Lower bounds from smaller clusters, for a biexciton with hole mass 1 and electron masses 5 and 1.5 in a plane

Four point charges move in a continuous plane, with H = Σ pᵢ²/2mᵢ + Σᵢ<ⱼ qᵢqⱼ/rᵢⱼ and ħ = 1. Particles 1 to 4 have charges −1, −1, +1, +1 and masses 5, 1.5, 1, 1. E is the bottom of the spectrum, at zero total momentum, with identical particles symmetric in space. Labels such as 13 name groups of particles. Bound E by splitting H.

Bounds are rounded outwards (lower ones down, upper ones up). Gaps, and percentages of them, come from the printed numbers.

If H is split into pieces, E is at least the sum of their ground energies. An attraction −g/r with kinetic energy νk²/2, where the momentum k is conjugate to the separation, has the ground energy −2g²/ν. An isolated pair has ν = 1/mᵢ + 1/mⱼ:
attracting pairs | g | ν | energy alone
13, 14 | 1 | 1.2 | −5/3
23, 24 | 1 | 5/3 | −1.2

Drop the repulsions (12, 34) and divide each particle's kinetic energy equally among its attractions. Rounded down, the pairs get ν₁₃ = ν₁₄ = 0.6; ν₂₃ = ν₂₄ = 5/6, so E ≥ −2[2 × 1/0.6 + 2 × 1/(5/6)] ≥ −11.467. Better, particle 1 gives 0.5 to 13 and 0.5 to 14; 2 gives 0.5 to 23 and 0.5 to 24; 3 gives 0.62 to 13 and 0.38 to 23; 4 gives 0.62 to 14 and 0.38 to 24. Then ν₁₃ = ν₁₄ = 0.72; ν₂₃ = ν₂₄ = 0.7133, and E ≥ −2[2 × 1/0.72 + 2 × 1/0.7133] ≥ −11.164.

At zero total momentum p₁ can be eliminated, and any combination Σcₙpₙ with cⱼ − cᵢ = 1 (and c₁ = 0) is conjugate to the separation of i and j. A semidefinite program picks
k₁₃ = 0.36p₂ + p₃ + 0.18p₄, ν₁₃ = 0.915
k₁₄ = 0.36p₂ + 0.18p₃ + p₄, ν₁₄ = 0.915
k₂₃ = −0.54p₂ + 0.46p₃ − 0.13p₄, ν₂₃ = 1.075
k₂₄ = −0.54p₂ − 0.13p₃ + 0.46p₄, ν₂₄ = 1.075
To three decimals, Σνk² is 0.864p₂² + 1.19p₃² + 1.19p₄² + 0.394p₂·p₃ + 0.394p₂·p₄ + 0.402p₃·p₄, and twice the kinetic energy is 0.867p₂² + 1.2p₃² + 1.2p₄² + 0.4p₂·p₃ + 0.4p₂·p₄ + 0.4p₃·p₄. Unrounded, the latter minus the former is positive semidefinite. So E ≥ −2[2 × 1/0.915 + 2 × 1/1.075] ≥ −8.093.

A triple can also keep part of a repulsion. Each takes a positive part of the kinetic form, which fixes its three ν (rounded here, with their shares of the isolated values; the rest of each is spent in triples that lack that pair). Its energy is at least inf (hφ)/φ for its Hamiltonian h and any φ > 0 (Barta). Here log φ is a polynomial of 255 terms in compactified distances, and Bernstein expansions verify the infimum. With optimized shares:
134: potential −0.54/r₁₃ − 0.54/r₁₄ + 0.65/r₃₄, with ν₁₃ = 0.5355 (45%), ν₁₄ = 0.5355 (45%), ν₃₄ = 0.3589 (18%). Its pair 13 alone would have −1.089, and the triple is above −1.1322.
234: potential −0.34/r₂₃ − 0.34/r₂₄ + 0.35/r₃₄, with ν₂₃ = 0.4881 (29%), ν₂₄ = 0.4881 (29%), ν₃₄ = 0.0845 (4.2%). Its pair 23 alone would have −0.4737, and the triple is above −0.5709.
123 (and likewise 124): potential −0.46/r₁₃ − 0.66/r₂₃ + 0.5/r₁₂, with ν₁₃ = 0.6145 (51%), ν₂₃ = 1.0096 (61%), ν₁₂ = 0.1329 (15%). Its pair 23 alone would have −0.8629, and the triple is above −1.1182, by a smaller φ of 71 terms.
So E ≥ −1.1322 − 0.5709 − 2 × 1.1182 ≥ −3.940.

From above, 200 correlated Gaussians give E ≤ −3.179, in ball arithmetic. Relative to that energy:
pieces | E ≥ | gap | seconds
pairs, equal shares | −11.467 | 261% | –
pairs, tuned shares | −11.164 | 251% | –
pairs, mixed momenta | −8.093 | 155% | 0.02
triples | −3.940 | 24% | 150
Thus −3.940 ≤ E ≤ −3.179, from the row for triples. Triples close 85% of the gap that pairs leave.

The rest is uncertified. The triples' own trial energies add up to −3.725, so up to about 28% of their gap comes from bounding them, and the rest from the splitting. With the repulsions dropped, the best triples would give about −7.64. In the Gaussian state the repulsion is 1.27 (12) and 1.27 (34), or 52% of the pairs' gap of 4.914. Each triple's mean in that state exceeds its bound. The last column is the loss, relative to |E|, of the best splitting without that triple and its copies.
triple | mean | excess, over all copies | loss without it
134 | −0.9477 | 0.1845 | 13%
234 | −0.4177 | 0.1532 | 7.1%
123 (×2) | −0.9073 | 0.4218 | 58%

The relaxations' optimal ⟨1/r⟩, beside the Gaussian state's:
pairs | coupling | pairs' optimum | triples' optimum | Gaussians
12 | +1 | dropped | 1.2 | 1.27
13, 14 | −1 | 4.37 | 2.6 | 2.52
23, 24 | −1 | 3.72 | 2.1 | 1.93
34 | +1 | dropped | 0.93 | 1.27